Error bounds on the quadrupole moment Θ_xx of bromobenzene

Bromobenzene, C₆H₅Br, is the planar ring C(Br)–CH–CH–CH–CH–CH, numbered 1 to 6 in that order, with Br7 on C1. The ring atoms lie on a circle in the yz plane, with z pointing from its centre to C1 and numbers increasing from +z towards +y, and outside bonds are radial. Its bonds, and their symmetric copies, are C1–C2 = 1.40, C2–C3 = 1.40, C3–C4 = 1.40, C1–Br7 = 1.91 and C–H = 1.09 Å. Ĥ is the Coulomb Hamiltonian of 8 π electrons (68 more are frozen) in 7 orbitals: π₁² π₂² π₃² π₄² of Hartree–Fock (RHF) in cc-pVDZ, and the 3 virtual π combinations closest to the STO-3G space. Its rounded integrals define a finite-basis problem, not the continuum one. Energies are in mEh, with totals counted from E(RHF) = −2802.522 Eh. The Fock levels are π₁ −528 (24% on C1), π₂ −436 (67% on Br7), π₃ −350, π₄ −333 (26% on C4), π₅ 217, π₆ 224 and π₇ 445. Percentages are uncertified weights of orbitals on atoms and, below, of vectors in excitations i → a of the RHF determinant (only the largest are listed).

ψ is the lowest of 260 ¹A₁ states (in C₂v), and A is the quadrupole moment Θ_xx, ½Σq(3x² − r²) over all charges q, about the centre of nuclear charge (in ea₀²). Operators are projected on these states. Enclose ⟨A⟩ in ψ from the means E, a and standard deviations σ, Δ of Ĥ, A in trial states φ: configuration interaction truncated by excitation rank. A sharp floor under the second level may be used. Bounds are rounded outwards. Widths are taken from the printed bounds; other table entries, intermediate steps and diagnostics use unrounded values.

As an exception, ratios quoted in the text come from the printed numbers. Bounds on sin θ and the margin after ± are rounded up, and the worst-case cos θ down.

The one-electron matrix of A has the rounded eigenvalues −1.28, 2.58, 2.66, 3.9, 9.96, 10.11, 13.92, and the nuclei and frozen electrons add −48.74. Filling the unrounded ones from either end with 4 pairs gives A₋ = −33.1 ≤ A ≤ A₊ = 27.1. Shell by shell, RHF gives −48.741 (nuclei and frozen electrons) + 2×3.695 (π₁) + 2×5.442 (π₂) + 2×5.838 (π₃) + 2×5.756 (π₄) ≈ −7.28. The determinant's Δ² = 2×3.69² (π₃ → π₆) + 2×3.09² (π₄ → π₅) + 2×1.84² (π₂ → π₅) + … ≈ 7.35², and its σ² = 226² is 16% π₃ π₄ → π₅ π₆, 13% π₃² → π₆² and 11% π₁ π₃ → π₆ π₇. The second ¹A₁ level (21% π₁ → π₅), rounded down, is β = 306. A verified Cholesky factorization of Ĥ − β plus a rank-one term proves that only ψ lies below it (this step needs the whole matrix, and is not timed below).

Write ψ = φ cos θ + χ sin θ, with χ ⊥ φ. Any admixture of levels above β adds to the spread of φ's energy, so (Temple, Eckart) tan θ ≤ σ/(β − E), which for CISD is 73.81/(306 + 63.1): at worst, sin θ = 0.1961 and cos θ = 0.9805. If B ⪰ 0 has mean b in φ, Cauchy–Schwarz gives ⟨B⟩ ≥ ⟨ψ|B|φ⟩²/b ≥ (b cos θ − Δ sin θ)²/b for a positive bracket (Weinhold). Here a = −7.07 and Δ = 6.148. For B = A + 33.1 the bracket is 26.03×0.9805 − 6.148×0.1961 = 24.32, so ⟨A⟩ ≥ −33.1 + 24.32²/26.03 ≈ −10.4. For B = 27.1 − A the bracket is 34.17×0.9805 − 6.148×0.1961 = 32.30, so ⟨A⟩ ≤ 27.1 − 32.30²/34.17 ≈ −3.4. Without Δ, the bound a ± (A₊ − A₋) sin θ = −7.07 ± 11.9 is 3.4 times as wide.

The same steps for each trial state, with the milliseconds taken to find it, give:
φ | dimension | ms | E | σ | a | Δ | sin θ ≤ | lower | upper
RHF | 1 | <0.1 | 0.0 | 226 | −7.28 | 7.35 | 0.595 | −22.8 | 11.4
CISD | 51 | 0.2 | −63.1 | 73.8 | −7.07 | 6.15 | 0.197 | −10.4 | −3.4
CISDT | 134 | 0.5 | −64.0 | 67.2 | −7.06 | 6.08 | 0.179 | −10.0 | −3.8
CISDTQ | 222 | 1 | −67.1 | 8.85 | −7.03 | 5.97 | 0.0238 | −7.33 | −6.72
CISDTQ5 | 253 | 2 | −67.1 | 8.74 | −7.03 | 5.97 | 0.0235 | −7.33 | −6.73

Every interval contains the RHF value, −7.2796, so the direction of the correlation shift is not decided. ⟨A⟩ is negative, as CISD is the first to prove. The width at CISDTQ5 is 2.4 times 0.249, the distance from RHF's −7.280 to the uncertified true −7.031.

Diagonalization (uncertified) gives E₀ = −67.16 and ⟨A⟩ = −7.031, and locates the slack. For some of the trial states, the table compares the bound on sin θ that an exact E₀ would allow with the true value, and then shows what the error χ is made of and how much it changes ⟨A⟩:
φ | E − E₀ | Eckart's √((E − E₀)/(β − E₀)) | true sin θ | χ | cosine of χ and (A − a)φ | linear term, sin 2θ ⟨χ, Aφ⟩ | ⟨A⟩ − a
CISD | 4.0 | 0.11 | 0.059 | 65% quadruples | 0.041 | 0.030 | 0.044
CISDT | 3.1 | 0.092 | 0.050 | 90% quadruples | 0.036 | 0.022 | 0.033
CISDTQ | 0.032 | 0.0093 | 0.0036 | 95% 6-fold excitations | 0.013 | 0.00054 | 0.00064
CISDTQ5 | 0.031 | 0.0091 | 0.0035 | 98% 6-fold excitations | 0.010 | 0.00044 | 0.00054

At CISDT, the bound on sin θ is 3.6 times the truth: it allows for an error only 373 above E₀, while the root-mean-square excitation is 1360. For CISDT, (A − a)φ is 90% singles and χ mainly quadruples, and taking the two as parallel overstates the linear term 28-fold.

With CISDTQ5's sin θ ≤ 0.0235, other observables are bounded too:
observable | range | RHF | a | Δ | lower | upper
occupation of π₅, the number of electrons in that orbital | [0, 2] | 0 | 0.080 | 0.340 | 0.064 | 0.097
dipole moment μ_z, Σqz over all charges q, about the centre of nuclear charge (in D) | [−29.1, 50] | −1.99 | −1.98 | 5.74 | −2.26 | −1.67